Temple's bound with a proved gap for a 12-site piece of the triangular lattice in the Hubbard model

The sites, with one orbital each, lie on a triangular grid:

       1
 2   3   4       5
   6   7   8   9  10
11              12

The 18 nearest-neighbour bonds are 2–3–4, 6–7–8–9–10, 1–3, 1–4, 2–6, 3–6, 3–7, 4–7, 4–8, 5–9, 5–10, 6–11, 9–12 and 10–12. The Hamiltonian is H = −Σ tᵢⱼhᵢⱼ + U Σ nᵢ↑nᵢ↓, where hᵢⱼ = Σσ (c†ᵢσ cⱼσ + h.c.) hops along a bond. The hopping tᵢⱼ is 0.3 on 7–8, and 1 on the other bonds, with U = 3.

With six electrons and total spin 0, this finite lattice model has 15,730 multiplets, with energies E₀ ≤ E₁ ≤ …. We bound E₀ from both sides, using only products of the Hamiltonian with vectors.

Bounds are rounded outwards: lower ones (including Temple's ρ) down, and upper ones (the mean energies) up. Differences and percentages come from the printed numbers.

Temple's inequality says that a state with mean energy m and variance σ² gives E₀ ≥ m − σ²/(ρ − m), provided that m < ρ ≤ E₁. It follows from ⟨(H − E₀)(H − ρ)⟩ ≥ 0. A Ritz value for E₁ is an upper bound, so it can't serve as ρ. But the repulsion is positive, so no level Eⱼ falls as U grows, and at U = 0 all are known. The one-electron levels are −3.3756, −2.6810, −1.4183, −0.5210, −0.0723, 0, 0.0804, 1.0755, 1.4133, 1.6426, 1.8391 and 2.0171. Listing their occupations from the lowest up, the free singlets begin:

level | occupations | energy
E₀ | 222 | −14.9498
E₁ | 2211 | −14.0525
E₂ | 22101 | −13.6038
E₃ | 221001 | −13.5315
E₄ | 2210001 | −13.4511
E₅ | 2202 | −13.1552
E₆ | 2121 | −12.7898
E₇ | 22011 | −12.7065
E₈ | 220101 | −12.6342
E₉ | 2201001 | −12.5538
E₁₀ | 22100001 | −12.4560
E₁₁ | 21201 | −12.3411
E₁₂ | 212001 | −12.2688
E₁₃ | 22002 | −12.2578
E₁₄ | 2120001 | −12.1884
E₁₅ | 220011 | −12.1855
E₁₆ | 221000001 | −12.1182
E₁₇ | 220002 | −12.1132
E₁₈ | 2200101 | −12.1051
E₁₉ | 1221 | −12.0952
E₂₀ | 2200011 | −12.0328
E₂₁ | 2200002 | −11.9524
E₂₂ | 2112 | −11.8925
E₂₃ | 2210000001 | −11.8889
E₂₄ | 22100000001 | −11.6924

The free E₁ gives ρ = −14.053, but at U = 3 the best trial state has m = −13.104967, which is above it. So start from E₂₄ ≥ −11.693 and raise U in steps, with the start and the steps planned from the numerical low spectrum up to the final U. Eⱼ ≥ x means that at most j levels lie below x, so finding i of them in a window under x leaves at most j − i below the window, there and at all larger U. Residuals verify each value to 10⁻⁴ (0.9 s in all, without the planning).

U | known | eigenvalues found below that | conclusion
0.2 | E₂₄ ≥ −11.693 | −11.7125, −11.7396, −11.7620, −11.8627, −11.8862, −11.9300, −11.9403, −11.9483, −12.0308, −12.0545, −12.0884, −12.0917, −12.1890, −12.2732, −12.3782, −12.4877, −12.5348, −12.6265 | E₆ ≥ −12.627
0.65 | E₆ ≥ −12.627 | −12.6578 | E₅ ≥ −12.658
1.15 | E₅ ≥ −12.658 | −12.6684, −12.7766, −12.7768 | E₂ ≥ −12.777
1.8 | E₂ ≥ −12.777 | −12.8076 | E₁ ≥ −12.808

So ρ = −12.808 is valid at U = 3, whereas such a chain from E₂₁ or E₂₂ is estimated to end near −12.89 or −12.92. The trial states are Lanczos vectors grown from the free ground singlet, which has Σ⟨nᵢ↑nᵢ↓⟩ = 0.0329 + 0.0475 + 0.0844 + 0.1616 + 2×0.0312 + 0.1736 + 0.0311 + 0.0388 + 0.1132 + 0.0837 + 0.0194 = 0.8486, and so m ≈ −14.9498 + 3×0.8486. The tridiagonal matrix begins with −12.40, −4.36, −0.53, −0.17, 4.10 on its diagonal and 2.26, 3.48, 6.34, 6.67 beside it. Lehmann's bound is Temple's for the vector of the same Krylov space that makes it highest. Widths are shares of the 0.702 that m gains in all.

Lanczos steps | m ≥ E₀ | σ² | ρ − m | Temple | width | Lehmann | width
0 | −12.403 | 5.09 | −0.405 | no bound | – | no bound | –
1 | −12.992 | 0.774 | 0.184 | −17.2 | 599% | −16.9 | 557%
2 | −13.061 | 0.242 | 0.253 | −14.02 | 137% | −13.78 | 102%
3 | −13.087 | 0.121 | 0.279 | −13.53 | 63% | −13.35 | 37%
4 | −13.096 | 0.0498 | 0.288 | −13.27 | 25% | −13.20 | 15%
6 | −13.103 | 0.00712 | 0.295 | −13.128 | 3.6% | −13.119 | 2.3%
8 | −13.10459 | 0.00182 | 0.29659 | −13.1108 | 0.88% | −13.1076 | 0.43%
10 | −13.10488 | 0.000511 | 0.29688 | −13.1067 | 0.26% | −13.10567 | 0.11%
12 | −13.10495 | 0.000073 | 0.29695 | −13.10520 | 0.036% | −13.10510 | 0.021%
15 | −13.104967 | 0.0000066 | 0.296967 | −13.104990 | 0.0033% | −13.104980 | 0.0019%

Taking E₀ ≈ −13.104967, after three steps the upper bound is off by 0.018 and Temple's by 0.43. The inequality allows the admixed states to sit at ρ, 0.297 above E₀, while their typical excitation energy σ²/(m − E₀) is 0.121/0.018 ≈ 6.7. The numerical E₁ ≈ −12.236 in place of ρ would narrow Temple's last bracket by a factor of 2.93. Temple's last bound is −13.104990, and Lehmann's best gives −13.104980 ≤ E₀ ≤ −13.104967. This singlet is nondegenerate, with the next at least 0.296967 higher.